An electron in a layer with a magnetic field and a Neumann wall: Temple and Lehmann bounds

In effective atomic units, H = −½ d²/dz² + ½(z − 0.75)² acts in the 1D continuum region 0 < z < 3, with ψ = 0 at z = 0 and ∂ψ/∂z = 0 at z = 3. A magnetic field B = 1 lies in the plane of the walls, and the momentum along them centres its parabola at z = 0.75. Enclose E, the lowest level.

Bounds, including intermediate ones, are rounded outwards (lower ones down, upper ones up). Gaps and percentages come from the printed numbers.

If E < ρ ≤ E₂, the second level, then (H − E)(H − ρ) ≥ 0. That gives Temple's E ≥ ⟨H⟩ − variance/(ρ − ⟨H⟩) whenever ⟨H⟩ < ρ. Since 9/32 − 0.75z + ½z² ≥ 0, and the second level without it is at least 1.233, E₂ ≥ 1.233. For a higher floor, a polynomial with one node whose local energy Hψ/ψ is proved to exceed 2.18 shows that E₂ does too. Rounding down, take ρ = 2.1.

Put z = 3x and write ψ = f(x). On 0 < x < 1,
  Hf = [−16f″ + (81 − 648x + 1296x²)f]/288.
The measure is dx, and f needs f(0) = 0 and f′(1) = 0. The first three basis functions are
  f₁ = 2x − x²,  Hf₁ = 1/9 + (9/16)x − (153/32)x² + (45/4)x³ − (9/2)x⁴
  f₂ = 3x² − 2x³,  Hf₂ = −1/3 + (2/3)x + (27/32)x² − (117/16)x³ + 18x⁴ − 9x⁵
  f₃ = 4x³ − 3x⁴,  Hf₃ = −(4/3)x + 2x² + (9/8)x³ − (315/32)x⁴ + (99/4)x⁵ − (27/2)x⁶
i, j | ⟨fᵢ, fⱼ⟩ | ⟨fᵢ, Hfⱼ⟩ | ⟨Hfᵢ, Hfⱼ⟩
1, 1 | 8/15 | 4853/7560 | 38383/36288
1, 2 | 13/30 | 2357/4032 | 32797/30720
2, 2 | 13/35 | 379/672 | 12062101/10644480
1, 3 | 38/105 | 5389/10080 | 22667/21120
2, 3 | 9/28 | 7139/13440 | 9753593/8515584
3, 3 | 2/7 | 9487/18480 | 82275437/69189120

Alone, f₁ has ⟨H⟩ = 4853/4032 ≈ 1.204 and variance 0.5345. Subtracting 0.5345/0.896 ≈ 0.597 gives E ≥ 0.607.
The 2×2 secular equation 465920ε² − 1471936ε + 917415 = 0 has roots 0.85428 and 2.3050 (rounded up), so E ≤ 0.85428. Lehmann's vector, which maximizes the Temple bound, is near
  f = 3f₁ − 2f₂ = 6x − 9x² + 4x³,
  Hf = 1 + (17/48)x − (513/32)x² + (387/8)x³ − (99/2)x⁴ + 18x⁵,
with ⟨H⟩ = 1711/1824 ≈ 0.9380 and variance 0.2631. Subtracting 0.2631/1.162 ≈ 0.2264 gives E ≥ 0.711.
The 3×3 secular equation ε³ − 7.645661ε² + 16.00175ε − 8.608526 ≈ 0 has roots 0.83418, 2.2747 and 4.5369 (rounded up), so E ≤ 0.83418. Lehmann's vector is near
  f = 3f₁ + f₂ − 3f₃ = 6x − 14x³ + 9x⁴,
  Hf = (305/48)x − (39/2)x² + (369/16)x³ + (1089/32)x⁴ − (333/4)x⁵ + (81/2)x⁶,
with ⟨H⟩ = 122621/140448 ≈ 0.87307 and variance 0.06402. Subtracting 0.06402/1.227 ≈ 0.05218 gives E ≥ 0.8208.

More polynomials close the gap, which is given relative to Δ = E₂ − E ≈ 1.35:
functions | Ritz upper | Temple with Ritz's vector | Lehmann lower | gap/Δ | seconds
1 | 1.21 | 0.60 | 0.60 | 0.45 | 0.002
2 | 0.86 | 0.67 | 0.71 | 0.11 | 0.003
3 | 0.835 | 0.794 | 0.821 | 0.010 | 0.004
4 | 0.8283 | 0.8217 | 0.8252 | 0.0023 | 0.005
6 | 0.828054 | 0.827985 | 0.828024 | 2.2e-5 | 0.009
8 | 0.82805234 | 0.82805180 | 0.82805195 | 2.9e-7 | 0.01
11 | 0.82805232640 | 0.82805232500 | 0.82805232594 | 3.4e-10 | 0.02

The lower bound that each floor gives, with three functions:
floor | ρ | Lehmann
potential's minimum | 1.233 | 0.7524
local energy | 2.18 | 0.8251
At ρ = 2.1, raising the lower bound from 0.821 to 0.82805232594 closes 50% of the 3-function gap.

The lowest level of H + gz is concave in g, with slope ⟨z⟩. Local-energy bounds put it above 0.842107 at g = 0.01, above 0.813948 at g = −0.01 and below 0.828053 at g = 0. The two chords give 1.4054 ≤ ⟨z⟩ ≤ 1.4105.